The 3sσ level of AlH¹³⁺ at R = 0.8 bohr

An electron in ℝ³ has H = −½Δ − 13/r_A − 1/r_B in atomic units, with A and B fixed 0.8 apart. In ξ = (r_A+r_B)/0.8 and η = (r_B−r_A)/0.8, 3sσ has axial angular momentum m = 0, 2 nodes in ξ and no node in η. We enclose the 3sσ eigenvalue E.

Bounds are rounded outwards (lower ones down, upper ones up). Gaps and percentages come from the printed numbers, unless stated otherwise.

At R = 0 the level is the 3s state of charge 14, at −98/9. At large R, 3sσ becomes A's n = 3 parabolic state with n₁ = 2, n₂ = 0, at −169/18.

With E = −(25/8)p², 2r_Ar_B(H−E) splits into
X = −∂(ξ²−1)∂ + p²(ξ²−1) − 11.2ξ on ξ > 1 and Y = −∂(1−η²)∂ + p²(1−η²) − 9.6η on |η| < 1.
Let α be X's third eigenvalue, and β Y's lowest. Both grow with p, and they cancel at the p of 3sσ. So any p and λ with α ≥ λ ≥ −β prove E ≥ −(25/8)p², and the reverse inequalities prove the reverse.

For a lower bound take p = 1.8 and λ = 4.7, and put ν = 11.2/2p = 28/9 and x = 3.6(ξ−1). Expand in Laguerre functions, f = e^(−x/2) Σ cₖLₖ(x). X is the diagonal 7.2(k+1/2) − ν(ν−1) − 11.2, plus D†D with D = x d/dx + x/2 − 19/9. D†D is a sum of squares that link neighbouring k. Dropping the squares that reach k ≥ 4 can only lower X − 4.7. It leaves a diagonal tail ≥ 9.93 and this form, exact in the proof and rounded here:
−18.87c₀² − 11.67c₁² − 4.468c₂² + 2.732c₃² + (2.111c₀ + c₁)² + (1.111c₁ + 2c₂)² + (0.1111c₂ + 3c₃)².
Gaussian elimination, here and below on the exact form, gives the pivots −14.4 (c₀), −9.12 (c₁), 0.0857 (c₂), 10.4 (c₃). Each negative one counts an eigenvalue under λ, and with 2 negative pivots, α ≥ 4.7.

On series Σ (2l+1)uₗPₗ(η) of Legendre polynomials, Y + 4.7 has the form Σ [(2l+1)(l²+l−4.9)uₗ² + 9.6(l+1)(uₗ−uₗ₊₁)² + 3.24(l+1)(l+2)(uₗ−uₗ₊₂)²/(2l+3)]. Dropping the squares that reach l ≥ 6 leaves a tail ≥ 37.1 and this symmetric 6×6 band matrix:
l | diagonal | to l+1 | to l+2 | pivot
0 | 6.86 | −9.6 | −2.16 | 6.86
1 | 23.99 | −19.2 | −3.888 | 10.6
2 | 61.21 | −28.8 | −5.554 | 13.7
3 | 128.0 | −38.4 | −7.2 | 27.0
4 | 227.9 | −48 | – | 120
5 | 331.3 | – | – | 297
With no negative pivot, β ≥ −4.7 and E ≥ −(25/8)(1.8)² ≥ −10.13.

For an upper bound keep every square, but set the coefficients with k ≥ 4 or l ≥ 6 to zero, which can only raise α and β. At p = 1.79, λ = 4.65 and ν = 560/179, X − 4.65 gives
−18.93c₀² − 11.77c₁² − 4.609c₂² + 2.551c₃² + (2.128c₀ + c₁)² + (1.128c₁ + 2c₂)² + (0.1285c₂ + 3c₃)² + (−0.8715c₃)²,
with pivots −14.4 (c₀), −9.18 (c₁), −0.0376 (c₂), 16.3 (c₃), so α < 4.65. Y + 4.65 gives Σ [(2l+1)(l²+l−4.95)uₗ² + 9.6(l+1)(uₗ−uₗ₊₁)² + 3.2041(l+1)(l+2)(uₗ−uₗ₊₂)²/(2l+3)], which is about −1.9 at (u₀, u₁, u₂, u₃, u₄, u₅) = (32, 21, 9, 3, 1, 0). So β < −4.65 and E < −10.01.

Keeping N Laguerre and L Legendre terms, and tuning p, gives these bounds on E. The spreads are the distances between the two bounds on α, and on β, at the true p.
N | L | α spread | β spread | lower | upper | gap/(−E) | time
0 | 0 | – | – | −18.0 | none | – | 7 ms
4 | 2 | 0.0007 | 5 | −12.7 | −9.0 | 37% | 10 ms
4 | 4 | 0.0007 | 0.4 | −10.27 | −10.02 | 2.5% | 8 ms
4 | 6 | 0.0007 | 0.002 | −10.0517 | −10.0498 | 0.019% | 8 ms
5 | 8 | 5×10⁻⁵ | 3×10⁻⁶ | −10.050207 | −10.050172 | 0.00035% | 8 ms
6 | 8 | 5×10⁻⁶ | 3×10⁻⁶ | −10.0501924 | −10.0501875 | 4.9×10⁻⁵% | 7 ms
8 | 10 | 9×10⁻⁸ | 1×10⁻⁹ | −10.050189130 | −10.050189075 | 5.5×10⁻⁷% | 10 ms
The first row, with no squares, solves 10p + 5.6/p − 31.36/p² = 20.8. With long cuts but one whole group of squares omitted, the bound is −13.0 without D†D (29% too low), −12.0 without 9.6(1−η) (19% too low) and −10.79 without p²(1−η²) (7.4% too low).

Uncertified, the eigenfunctions of X and Y for 3sσ have ⟨ξ⟩ = 2.148, ⟨ξ²⟩ = 5.722, ⟨η⟩ = 0.808 and ⟨η²⟩ = 0.688. So ⟨1/r_A⟩ = (5/2)(2.148 + 0.808)/(5.722 − 0.688) = 1.47, ⟨1/r_B⟩ = (5/2)(2.148 − 0.808)/(5.722 − 0.688) = 0.665. Their unrounded values give ⟨−½Δ⟩ = 9.70 and, by the virial theorem, dE/dR = 0.44.

Changing the number of η nodes from 0, cuts that reach a gap of 0.01% before rounding give:
level | ξ, η nodes | p | N | L | E
3sσ | 2, 0 | 1.8 | 4 | 7 | [−10.051, −10.049]
4pσ | 2, 1 | 1.4 | 4 | 7 | [−5.9172, −5.9167]
5dσ | 2, 2 | 1.1 | 5 | 8 | [−4.0125, −4.0124]
6fσ | 2, 3 | 0.94 | 7 | 8 | [−2.7899, −2.7897]
7gσ | 2, 4 | 0.80 | 10 | 9 | [−2.0154, −2.0153]